Is there a gap in a qutrit chain with the moves 01 ↔ 10 and 12 ↔ 20?

Each site of an infinite chain has the states |0⟩, |1⟩, |2⟩, and H = Σhᵢ, where hᵢ acts on 2 consecutive sites as P₁ + P₂ + 2P₃, with orthogonal projectors on
P₁: 3|01⟩ − |10⟩
P₂: 3|12⟩ − |20⟩
P₃: the span of |11⟩, |21⟩
Bound Δ, the infimum of the positive spectrum over all finite defects and domain walls between zero-energy states.

All bounds are rounded outwards (lower ones down, upper ones up). The percentage width comes from the printed bounds, as does the percentage after “at least”, which is rounded down.

The moves conserve the count N(2). Up to period 3, the repeating patterns on which no term acts are 0 and 2.

Upper bounds. H maps a finite defect in such patterns only to other shapes and positions of it, and any positive level among these is at least Δ (z is the Bloch phase per step, tried at ±1). A search of hundreds of defects for low levels gave these examples:
- …000 1 000… only hops, in steps of 1. On it 10H = 10 − 3z − 3z⁻¹. At z = 1 this is 2/5.
- …222 00 222…, …222 120 222… and …222 11 222… form a closed class, which stays in place. On it 10H = [[1,−3,0], [−3,30,−3], [0,−3,49]]. Here the lowest level is at most 0.06910, a root of 100x³ − 800x² + 1531x − 102.
- …222 0 222… and …222 1 222… form a closed class, which stays in place. On it 10H = [[1,−3], [−3,29]]. Here the lowest level is (15 − √205)/10 ≤ 0.06822.
- …000 1 222… reaches more than 1000 shapes. Keeping 3, 10, 40, 200, 1000 of them, always adding the narrowest neighbour (widths up to 2, 9, 39, 199, 999), and minimizing ⟨H²⟩/⟨H⟩, which ignores zero modes, gives Δ ≤ 0.0514, 0.0454059, 0.0454059, 0.0454059, 0.0454059.

On 3 sites, h₁+h₂ splits the strings on which it acts into connected classes:
001 010 100: [[9,−3,0], [−3,10,−3], [0,−3,1]]/10, eigenvalues 0, 7/10, 13/10
011 101 110 (and 1 more with this spectrum): [[29,−3,0], [−3,10,−3], [0,−3,21]]/10, characteristic polynomial 100x³ − 600x² + 1091x − 564, eigenvalues 0.882, 2.17, 2.95
012 020 102: [[18,−3,−3], [−3,1,0], [−3,0,1]]/10, eigenvalues 0, 1/10, 19/10
021 (and 1 more with this spectrum): 2
111 (and 1 more with this spectrum): 4
112 120 200: [[29,−3,0], [−3,10,−3], [0,−3,1]]/10, characteristic polynomial 100x³ − 400x² + 311x − 2, eigenvalues 0.00648, 1.05, 2.95
122 202: [[9,−3], [−3,1]]/10, eigenvalues 0, 1
212 220: [[29,−3], [−3,1]]/10, characteristic polynomial 5x² − 15x + 1, eigenvalues (15 − √205)/10, (15 + √205)/10

Lower bounds. Let εₘ be the least nonzero level of m consecutive terms with open ends. Terms more than 1 apart commute, so their products are ≥ 0, and ‖h‖ ≤ 2. Squaring the block and adding its translates, as Knabe did, then gives Δ ≥ (mεₘ − 2)/(m − 1), which no length below makes positive. More flexibly, a semidefinite program makes Σᵢⱼhᵢhⱼ/(m − |i − j|) − γΣhᵢ/m + Y⊗1 − 1⊗Y ≥ 0 on the block, where Y acts on the excited states of m − 1 terms, within each class of strings that they connect. Over all translates Y cancels and only distant products are missing, so H² ≥ γH and Δ ≥ γ.
m | largest matrix | εₘ ≥ | in the class of | unknowns in Y | γ | seconds
2 | 3 | 0.00648 | 112 | 4 | fails (≈ −0.19) | 0.02
3 | 6 | 0.00648 | 1122 | 32 | 0.0234 | 0.1
4 | 10 | 0.00648 | 11222 | 171 | 0.0425 | 0.4
5 | 20 | 0.00648 | 112222 | 834 | 0.0454058 | 1
6 | 35 | 0.00648 | 1122222 | – | not run | 0.2
7 | 70 | 0.00648 | 11222222 | – | not run | 0.4
8 | 126 | 0.00648 | 112222222 | – | not run | 2

What mattered at m = 5. Each version of that inequality is limited by a worst block state (uncertified), whose products at distance 0, 1, … add up to about the best γ, in units of its energy. With Y = 0 it has 38, 62, ≈0, ≈0, ≈0% of its energy on successive terms, whereas Y forces equal shares.
version | % of its energy in the leading parts of h | products by distance | γ
Y = 0 | P₂: 67, P₃: 33 | 1.326, −1.645, ≈0, ≈0, ≈0 | none
no products beyond distance 1 | P₁: 51, P₂: 48, P₃: 1 | 1.005, −1.027 | none
full | P₁: 56, P₂: 44 | 1.0000, −0.9546, ≈0, ≈0, ≈0 | 0.0454058

So 0.0454058 ≤ Δ ≤ 0.0454059, a width of under 0.001% of the upper bound. The level ε₈ ≤ 0.00649, with 35, 65, ≈0, ≈0, ≈0, ≈0, ≈0, ≈0% of its energy on successive terms, lies at least 85% below Δ: the ends put it inside the bulk gap.